Ternary alloy on the hcp lattice: how to share the energy among clusters

The infinite hcp lattice consists of the integer points (x, y, z) with x − y ≡ 0 mod 3 for even z and x − y ≡ 1 mod 3 for odd z, with metric R² = x² + xy + y² + 2z². Each site holds an atom X, Y or Z. An X or Y has the energy −μ, and a pair of them has V, labelled by its symmetry class and species. Z has no energy.

class | R² | example | pairs per site
1 | 3 | (0,0,0) to (1,1,0), Δz = 0 | 3
1′ | 3 | (0,0,0) to (1,0,1), Δz = ±1 | 3

Bound the ground-state energy per site, E₀, for (V₁_XX, V₁_YY, V₁_XY, V₁′_XX, V₁′_YY, V₁′_XY, μ_X, μ_Y) = (3, 1, 1, 1, 3, 2, 3, 3), (8, 3, −1, 3, 7, 2, 16, 10) and (5, 5, −1, 2, 4, 4, 4, 20).

With θ and P the fractions of sites and of ordered pairs that hold those species, the energy per site is E = 3V₁_XX P₁_XX + 3V₁_YY P₁_YY + 6V₁_XY P₁_XY + 3V₁′_XX P₁′_XX + 3V₁′_YY P₁′_YY + 6V₁′_XY P₁′_XY − μ_X θ_X − μ_Y θ_Y. If a cluster's energy ε averages to E over its symmetry images, then E₀ ≥ min ε. Equal shares divide each coefficient by the number of such terms in the cluster. Optimized shares, from a linear program, move weight between terms that are congruent under the lattice's symmetries. Consistent marginals also allow differences of congruent products that are not in H, which average to zero too. Every bound is checked exactly on all states. The clusters need not be nested, and a site's letter also stands for its value.

sites | cluster | terms in θ_X, θ_Y, P₁_XX, P₁_YY, P₁_XY, P₁′_XX, P₁′_YY, P₁′_XY | states up to symmetry
5 | a (1,0,−1), b (2,−1,0), c (0,0,0), d (1,1,0), e (1,0,1) | 5, 5, 3, 3, 6, 6, 6, 12 | 60
6 | a (0,0,0), b (1,1,0), c (−1,2,0), d (1,0,1), e (−1,1,1), f (0,2,1) | 6, 6, 6, 6, 12, 6, 6, 12 | 92
7 | a (2,−1,0), b (0,0,0), c (1,1,0), d (1,0,1), e (2,−1,2), f (0,0,2), g (1,1,2) | 7, 7, 6, 6, 12, 6, 6, 12 | 276
8 | a (1,0,−1), b (1,−2,0), c (2,−1,0), d (0,0,0), e (3,0,0), f (1,1,0), g (−1,2,0), k (1,0,1) | 8, 8, 9, 9, 18, 6, 6, 12 | 990

For (3, 1, 1, 1, 3, 2, 3, 3), take species Y at (0,0,0); species X at (0,2,1); otherwise species Z, with periods (0,0,2), (2,2,0), (−2,4,0) (8-site cell). Its moments (θ_X, θ_Y, P₁_XX, P₁_YY, P₁_XY, P₁′_XX, P₁′_YY, P₁′_XY) are (1/8, 1/8, 0, 0, 0, 0, 0, 0), so E₀ ≤ −3/4. The table gives a lowest state of each cluster under equal shares, and its lower bounds. Gaps, in brackets, are relative to the ordering energy (a uniformly random configuration’s energy minus this one’s), 8/3 + 3/4 = 41/12. Consistent marginals gain nothing over optimized shares on these clusters. An entry “same” repeats the bound to its left.

sites | lowest state | equal | optimized
5 | XZZZX | −6/5 (13%) | −3/4
6 | ZZXXZZ | −1 (7.3%) | same
7 | ZZXZZZX | −6/7 (3.1%) | −3/4
8 | XXZZXZXX | −15/8 (33%) | −3/4

So E₀ = −3/4. On 5 sites equal shares pick XZZZX, which, averaged over the cluster's symmetries, gives ⟨bˣ⟩ = 0 but ⟨aˣ⟩ = 1 (aˣ is 1 if a holds X, and otherwise 0), although these are congruent.

For (8, 3, −1, 3, 7, 2, 16, 10), take species Y where x + y + 3z ≡ 0, 1 mod 6; species X for 2, 5; otherwise species Z (12-site cell). Its moments are (1/3, 1/3, 0, 1/9, 1/6, 1/9, 0, 1/9), so E₀ ≤ −19/3. Gaps, in brackets, are relative to the ordering energy, −1 + 19/3 = 16/3. Consistent marginals gain nothing over optimized shares on these clusters.

sites | lowest state | equal | optimized
5 | XZXYX | −38/5 (24%) | −19/3
6 | ZXYYXZ | −23/3 (25%) | same
7 | XYYZXYY | −65/7 (55%) | −19/3
8 | XXZZXZXX | −10 (69%) | −19/3

So E₀ = −19/3. On 5 sites equal shares pick XZXYX, which gives ⟨aˣbʸ⟩ = 1/3 but ⟨aʸbˣ⟩ = 0.

For (5, 5, −1, 2, 4, 4, 4, 20), take species X where 2x + 3z ≡ 0 mod 6; species Y for 2, 4; otherwise species Z (6-site cell). Its moments are (1/6, 1/3, 0, 1/6, 1/6, 0, 0, 0), so E₀ ≤ −35/6. Gaps, in brackets, are relative to the ordering energy, −2/3 + 35/6 = 31/6. Consistent marginals gain nothing over optimized shares on these clusters.

sites | lowest state | equal | optimized
5 | YZZZY | −8 (42%) | −43/7 (6.0%)
6 | ZZYYZZ | −20/3 (16%) | same
7 | XYYZXYY | −67/7 (72%) | −43/7 (6.0%)
8 | YYZZYZYY | −25/2 (129%) | −43/7 (6.0%)

So −43/7 ≤ E₀ ≤ −35/6. On 5 sites equal shares pick YZZZY, which gives ⟨bʸ⟩ = 0 but ⟨aʸ⟩ = 1.

The linear programs for the two largest clusters took 0.09 s on 7 sites and 0.3 s on 8 sites.